The fourth S° level of four bosons on a centre of charge 10, by projecting the repulsion

Four identical spinless bosons of unit mass and charge −1 move around a fixed charge Z = 10. In the continuum and in atomic units, H = Σᵢ(pᵢ²/2 − 10/rᵢ) + Σᵢ<ⱼ 1/rᵢⱼ. The sector S° has L = 0 and odd parity, with multiplets at E₁ ≤ E₂ ≤ …. Enclose E₄.

Bounds and ranges are rounded outwards (lower ends down, upper ends up), with levels without repulsion and the blocks' levels rounded down. The shares kept and each step's gap come from the printed numbers.

Without repulsion the orbitals lie at −50/n², and S° begins with 1s2p3p4p and 1s2p3d4d at −71.181; 1s2p3p5p and 1s2p3d5d at −70.056; 1s2p3p6p and 1s2p3d6d at −69.445. So E₄ ≥ −70.056. As Z → ∞ the fourth level becomes 95.5% 1s2p3d5d and 4.5% 1s2p3p5p. The hydrogenic Slater integrals of 1s2p3d5d, in units of Z, are F⁰ = 59/243, G¹ = 112/2187 for 1s2p; F⁰ = 1819/16384, G² = 81/65536 for 1s3d; F⁰ = 402821/10077696, G² = 99875/272097792 for 1s5d; F⁰ = 207677/1953125, F² = 14502/390625, G¹ = 0.03737, G³ = 0.02180 for 2p3d; F⁰ = 0.03881, F² = 0.006179, G¹ = 0.005496, G³ = 0.003455 for 2p5d; F⁰ = 0.03545, F² = 0.008320, F⁴ = 0.004077, G⁰ = 0.001784, G² = 0.002837, G⁴ = 0.002446 for 3d5d.

For a projector P on pair functions, Cauchy–Schwarz gives 1/r₁₂ ≥ P(P r₁₂ P)⁻¹P (Bazley). With a single function this replaces ⟨1/r₁₂⟩ by 1/⟨r₁₂⟩. At Z = 10 the six pairs of 1s2p3d5d S° are:
pair | number | ⟨1/r₁₂⟩ | ⟨r₁₂⟩ | share kept
1s2p P° | 1 | F⁰ + G¹/3 = 2.599 | 0.5108 | 75%
1s3d D | 1 | F⁰ + G²/5 = 1.113 | 1.061 | 85%
1s5d D | 1 | F⁰ + G²/5 = 0.4004 | 3.454 | 72%
2p3d D° | 1 | F⁰ − F²/5 − G¹/5 + 3G³/35 = 0.9330 | 1.215 | 88%
2p5d D° | 1 | F⁰ − F²/5 − G¹/5 + 3G³/35 = 0.3677 | 3.499 | 78%
3d5d Pᵉ | 1 | F⁰ + F²/7 − 4F⁴/21 − G⁰ − G²/7 + 4G⁴/21 = 0.3414 | 3.603 | 81%
Summed over pairs, that keeps 4.58 of a repulsion of 5.75. With 1s2p3p5p mixed in, the first-order repulsion is 0.57621Z = 5.76.

Let P cover all pairs from 1s, 2p–5p, 3d–5d, so that a boson outside this set feels no repulsion. Lower all omitted orbitals of each l to the first of them, written for instance ≥4f (Fox). This comparison Hamiltonian splits into blocks. The inner block, with all four in the set, has 112 states, starting at −66.155, −65.858, −65.396 and −65.125. The others have infinitely degenerate levels. Here are the lowest few, one for each symmetry of the core, which is named by its largest component:
1s2p P° + ≥4f, ≥4f: −60.412 − 50/16 − 50/16 ≥ −66.662
1s2p3p Pᵉ + ≥6p: −64.333 − 50/36 ≥ −65.722
1s2p3d D° + ≥6d: −64.159 − 50/36 ≥ −65.548
1s3d4d Fᵉ + ≥4f: −56.743 − 50/16 ≥ −59.868
The first undercuts −65.125, so E₄ ≥ −66.662.

Next we add hydrogenic shells or compact orbitals r^(l+j) exp(−8r), j = 0, 1, …, whose one-boson levels are also replaced by lower bounds. Compact (1,1) means one s and one p in all. At each step E₄ lies above the lesser of the two block columns, and below full CI in the same orbitals, all verified in interval arithmetic. Gaps are relative to 5.283, the best CI energy's rise above −70.056, and times leave out the integrals and the other moves.
step | added | states | inner block's fourth level | lowest other block | CI | gap | seconds | other moves tried, and their gaps
1 | 1s, 2p–5p, 3d–5d | 112 | −65.125 | P° + ≥4f, ≥4f at −66.662 | −64.234 | 46% | 0.2 | –
2 | 6p–7p, 6d–7d, 4f | 1035 | −65.193 | Pᵉ + ≥8p at −65.094 | −64.705 | 9.2% | 0.6 | –
3 | compact (1,1) | 1505 | −65.009 | Pᵉ + ≥8p at −64.838 | −64.742 | 5.1% | 0.4 | 8p, 8d: 9.1%
4 | compact (2,2,1) | 2879 | −64.895 | Pᵉ + ≥8p at −64.712 | −64.759 | 2.6% | 0.6 | 8p, 8d: 5.0%
5 | compact (3,3,2,1) | 6238 | −64.848 | Pᵉ + ≥8p at −64.678 | −64.767 | 1.5% | 1.3 | 8p, 8d: 2.5%; 5f: 2.5%
6 | compact (5,4,3,2) | 12498 | −64.827 | Pᵉ + ≥8p at −64.661 | −64.770 | 1.1% | 2.4 | 8p, 8d: 1.5%; 5f: 1.5%
7 | compact (7,6,5,4,3) | 50431 | −64.807 | Pᵉ + ≥8p at −64.644 | −64.773 | 0.64% | 12 | 8p, 8d: 1.0%; 5f: 1.0%
Step 2 moves the limiting block's ≥4f to ≥5f for two bosons, worth 50(1/16 − 1/25 + 1/16 − 1/25) = 2.25, and the bound, now set by the inner block, gains 1.469. Thus −64.807 ≤ E₄ ≤ −64.773, from step 7.

These diagnostics are uncertified, and use unrounded values. The last CI state's repulsion of 4.80 comes mainly from the pair symmetries below. The fourth column is the share that the projection misses in each step's own CI state. The last is how far the fourth inner level, whichever state that then is, falls if this symmetry's repulsion is dropped.
symmetry | pairs | repulsion | missed at steps 1–7 | fall
P° | 1.09 | 2.32 | 17%, 15%, 5.8%, 3.0%, 2.1%, 1.6%, 1.0% | 3.15
D | 1.91 | 1.17 | 15%, 4.3%, 4.2%, 0.98%, 0.22%, 0.16%, 0.061% | 0.806
D° | 1.91 | 1.01 | 11%, 2.6%, 2.6%, 1.8%, 0.79%, 0.42%, 0.13% | 0.694
Pᵉ | 1.09 | 0.300 | 14%, 3.0%, 3.0%, 2.8%, 2.4%, 1.9%, 1.5% | 0.891
In all 0.030 is missed, 78% of it in P° pairs, against a last gap of 0.034. Traces aside, the CI state (in brackets, the inner block's) has 1.000 (1.000) s, 1.089 (1.083) p and 1.910 (1.916) d bosons, and in unscreened orbitals it includes 40% (41%) 1s2p3d5d, 39% (38%) 1s2p3d6d, 9.6% (9.9%) 1s2p3d4d and 2.7% (2.5%) 1s2p3p6p.

Only a core of unnatural parity couples with a free boson to S°. The S° continuum starts at the lowest Pᵉ level of three bosons, which a separate calculation puts in [−63.831, −63.830]. So E₄ is bound by 0.942 to 0.977. Step 7's other eigenvalues put E₁ in [−65.626, −65.591], E₂ in [−65.421, −65.388] and E₃ in [−64.950, −64.916]. With the inner block's next level in place of its fourth, the lower bound on E₅ first clears −64.773 at step 4, with −64.712, and reaches −64.644 at step 7, which proves E₅ − E₄ ≥ 0.129.

Beyond first order, Δ = E₄ + (1261/1800)Z² − 0.57621Z lies in [−0.514, −0.479]. Projection and CI at other charges give:
Z = 6 (1s, 2p–10p, 3d–9d, 4f–5f, 5g + 25 compact): E₄ in [−22.262, −22.245], Δ in [−0.500, −0.482]
Z = 18 (1s, 2p–7p, 3d–6d, 4f + 25 compact): E₄ in [−217.169, −217.078], Δ in [−0.561, −0.469]